Three different atoms in a one-dimensional trap

Atoms A, B and C of masses 1, 4 and 6 move on a continuous line, each in a harmonic trap with ħ = ω = 1. Pairs repel by gδ(x − x′), with g(AB) = 10, g(AC) = 0.5 and g(BC) = 1. E is the third level of odd parity of the internal motion, without the centre of mass's ½.

Bounds are rounded outwards (lower ones down, upper ones up). Gaps come from the printed numbers.

In mass-scaled coordinates this is a plane oscillator, where a pair of reduced mass μ makes a δ line of strength γ = g√μ: 10√(4/5) = 8.9443 for AB, 0.5√(6/7) = 0.46291 for AC and 1√(12/5) = 1.5492 for BC. Each ordering fills a wedge of angle φ, with cos²φ = (4/5) × (6/7)/1² = 24/35 (34.10°) for BAC, cos²φ = (4/5) × (12/5)/4² = 3/25 (69.73°) for ABC and cos²φ = (6/7) × (12/5)/6² = 2/35 (76.17°) for ACB. Free levels are 2, 2, 4, 4, 4, 4, 6, 6, …, and hard cores on all three pairs give 3 + 180°/76.17° in ACB, so 4 ≤ E ≤ 5.364.

Weinstein weakens each line by letting it act on only n Hermite modes. With G their free resolvent, each negative eigenvalue of 1/γ + G(ε) is a level lifted above ε. One mode for each line lifts this level by less than 0.01.

Rayleigh–Ritz with polynomials in each wedge's polar coordinates gives upper bounds. Gaps are relative to the shift from 4, about 0.278.
n | trial functions | lower | upper | gap | time
1 | hard cores | 4.00 | 5.37 | 493% | 0.11 s
2 | 18 | 4.27 | 4.46 | 68% | 0.12 s
4 | 60 | 4.27765 | 4.27781 | 0.058% | 0.15 s
8 | 126 | 4.2776759 | 4.2776791 | 0.0012% | 0.23 s
16 | 270 | 4.27767844 | 4.27767887 | 0.00015% | 0.49 s
So 4.27767844 ≤ E ≤ 4.27767887. Eight modes give 4.066 without AB (whose trial ⟨V⟩ is 0.018), 4.084 without AC (whose trial ⟨V⟩ is 0.185) and 4.048 without BC (whose trial ⟨V⟩ is 0.073).

The same methods enclose the other low levels of this symmetry.
level | free | bounds (lower at n = 8) | all cores hard
lowest | 2 | [2.519696, 2.519715] | 1 + 180°/76.17° ≈ 3.363 in ACB
second | 2 | [3.174847, 3.174886] | 1 + 180°/69.73° ≈ 3.581 in ABC
fourth | 4 | [4.459884, 4.459936] | 3 + 180°/69.73° ≈ 5.581 in ABC
fifth | 4 | [5.12735, 5.12751] | 1 + 360°/76.17° ≈ 5.726 in ACB
sixth | 4 | [5.252394, 5.252396] | 1 + 360°/69.73° ≈ 6.163 in ABC

Scaling all couplings:
g(AB), g(AC), g(BC) | lower at n = 16 | upper
1, 0.05, 0.1 | 4.0259928 | 4.0259929
5, 0.25, 0.5 | 4.1365229 | 4.1365231
20, 1, 2 | 4.5267951 | 4.5267968
100, 5, 10 | 5.138775 | 5.138818